Periodic minorants for the fluxonium potential 0.125φ² + 6 cos φ + 3 cos 2φ

A Josephson junction shunted by an inductor, at half a flux quantum, has H = 4n² + V in units of its charging energy, with V = 0.125φ² + 6 cos φ + 3 cos 2φ. Here n = −i d/dφ, and φ runs over the whole line. Bound the two lowest levels, E₀ and E₁.

Bounds, including those on π² and E₁ − E₀, are rounded outwards (lower ones down, upper ones up). Gaps come from the printed numbers.

Replacing the cosines by −9 leaves an oscillator of frequency √2, so E₀ ≥ −8.30 and E₁ ≥ −6.88. To do better, take a whole number M, put z = cos(φ/M), and keep the first J of the positive terms in φ² = M²[2(1 − z) + (1/3)(1 − z)² + (4/45)(1 − z)³ + …], for |φ| ≤ πM. Neumann cuts at ±πM only lower the levels, so in each parity the lesser of the inner level and the least V outside is a lower bound. With M = 4, V > 10.6 outside, as π² > 9.8, and J = 1 gives V ≥ 384z⁸ − 768z⁶ + 528z⁴ − 144z² − 4z + 13 inside. The inner problem's lowest even and odd states ψ have the sign of a factor G, so μₜ = ∫zᵗGψ dφ are moments of a positive measure (Handy and Bessis). Write (H − E)Gh(z) = GR, with primes for d/dz. Then ∫GRψ dφ = 0 is their recursion.
For E₀, with G = 1 and μ₀ = 1:
  R = (0.25z² − 0.25)h″ + 0.25zh′ + (384z⁸ − 768z⁶ + 528z⁴ − 144z² − 4z + 13 − E)h
  384μₜ₊₈ − 768μₜ₊₆ + 528μₜ₊₄ − 144μₜ₊₂ − 4μₜ₊₁ + [0.25(t² + 52) − E]μₜ − 0.25t(t − 1)μₜ₋₂ = 0
  μ₈ = (−13 + E + 4μ₁ + 144μ₂ − 528μ₄ + 768μ₆)/384
  μ₉ = (−53μ₁ + 4Eμ₁ + 16μ₂ + 576μ₃ − 2112μ₅ + 3072μ₇)/1536
  μ₁₀ = (−51 + 4E + 16μ₁ + 548μ₂ + 2Eμ₂ + 8μ₃ − 1824μ₄ + 2016μ₆)/768
At E = −3,
  h = −z⁴ − 4z³ + 7.3z² − 2.74z + 0.54
  h′ = −4z³ − 12z² + 14.6z − 2.74
  h″ = −12z² − 24z + 14.6
  R = −384z¹² − 1536z¹¹ + 3571.2z¹⁰ + 2019.84z⁹ − 5927.04z⁸ − 7.68z⁷ + 3583.68z⁶ − 866.72z⁵ − 770.08z⁴ + 292.36z³ + 60.3z² − 40.685z + 4.99
R is positive for −1 < z < 1, with minimum 0.0075 at z ≈ 0.893. As h > 0 too, the local energy E + R/h exceeds E, and E₀ > −3 (Barta).
For E₁, with G = sin(φ/8) and μ₀ = 1:
  R = (0.25z² − 0.25)h″ + (0.5z + 0.25)h′ + (384z⁸ − 768z⁶ + 528z⁴ − 144z² − 4z + 13.0625 − E)h
  384μₜ₊₈ − 768μₜ₊₆ + 528μₜ₊₄ − 144μₜ₊₂ − 4μₜ₊₁ + [0.0625(4t² + 4t + 209) − E]μₜ + 0.25tμₜ₋₁ − 0.25t(t − 1)μₜ₋₂ = 0
  μ₈ = (−209 + 16E + 64μ₁ + 2304μ₂ − 8448μ₄ + 12288μ₆)/6144
  μ₉ = (−4 − 217μ₁ + 16Eμ₁ + 64μ₂ + 2304μ₃ − 8448μ₅ + 12288μ₇)/6144
  μ₁₀ = (−410 + 32E + 120μ₁ + 4375μ₂ + 16Eμ₂ + 64μ₃ − 14592μ₄ + 16128μ₆)/6144
At E = −2,
  h = −z⁸ − 10z⁷ + 16z⁶ + 3z⁵ − 12z⁴ + z³ + 5z² − 2z + 0.39
  h′ = −8z⁷ − 70z⁶ + 96z⁵ + 15z⁴ − 48z³ + 3z² + 10z − 2
  h″ = −56z⁶ − 420z⁵ + 480z⁴ + 60z³ − 144z² + 6z + 10
  R = −384z¹⁶ − 3840z¹⁵ + 6912z¹⁴ + 8832z¹³ − 17424z¹² − 7200z¹¹ + 19728z¹⁰ + 1492z⁹ − 12323.3025z⁸ + 1275.375z⁷ + 4461.98z⁶ − 955.3125z⁵ − 875.08z⁴ + 259.0625z³ + 71.4025z² − 31.685z + 2.874375
R is positive for −1 < z < 1, with minimum 4.1×10⁻⁴ at z ≈ 0.555. Also h > 0, so E₁ > −2.

The table has the best bounds found for other M and J too, each with an exactly checked h. Diagonalization guides the choice of M, E and the highest moment, and the times leave out the lower orders run first. The gap is from E₀'s lower bound to its best upper bound, which is given below, relative to E₁ − E₀ ≈ 0.0883.

M | J | highest moment in either parity | E₀ ≥ | E₁ ≥ | gap | seconds
4 | 1 | 32 | −1.190 | −1.106 | 0.76 | 1
4 | 2 | 40 | −1.1310 | −1.0433 | 0.089 | 2
5 | 1 | 40 | −1.167 | −1.081 | 0.50 | 3
5 | 3 | 48 | −1.12348 | −1.03520 | 0.0042 | 4
6 | 4 | 64 | −1.123121 | −1.034814 | 1.5×10⁻⁴ | 14
7 | 8 | 80 | −1.123107740 | −1.0347998815 | 1.9×10⁻⁷ | 36

For M = 5 and J = 3 the potential is (110592z¹⁰ − 276480z⁸ + 241920z⁶ + 6912z⁵ − 86400z⁴ − 8660z³ + 10935z² + 1500z + 329)/72. Moments up to z¹², z¹⁶, z²⁰, z²⁴, z³², z⁴⁰ and z⁴⁸ give E₀ ≥ −3.7, −2.3, −1.83, −1.194, −1.1329, −1.12386 and −1.12348.

From above, a Gaussian of variance v, and φ times it, have the energies
  1/v + 0.125v + 6 exp(−0.5v) + 3 exp(−2v)
  3/v + 0.375v + 6(1 − v) exp(−0.5v) + 3(1 − 4v) exp(−2v)

oscillator states of each parity | v | E₀ ≤ | E₁ ≤
1 | 6 | 1.22 | 1.26
4 | 2 | −1.096 | −0.989
12 | 0.8 | −1.1231048 | −1.03479919
45 | 1 | −1.123107723 | −1.0347998766

So the best bounds put the transition energy E₁ − E₀ in [0.0883078415, 0.0883078634].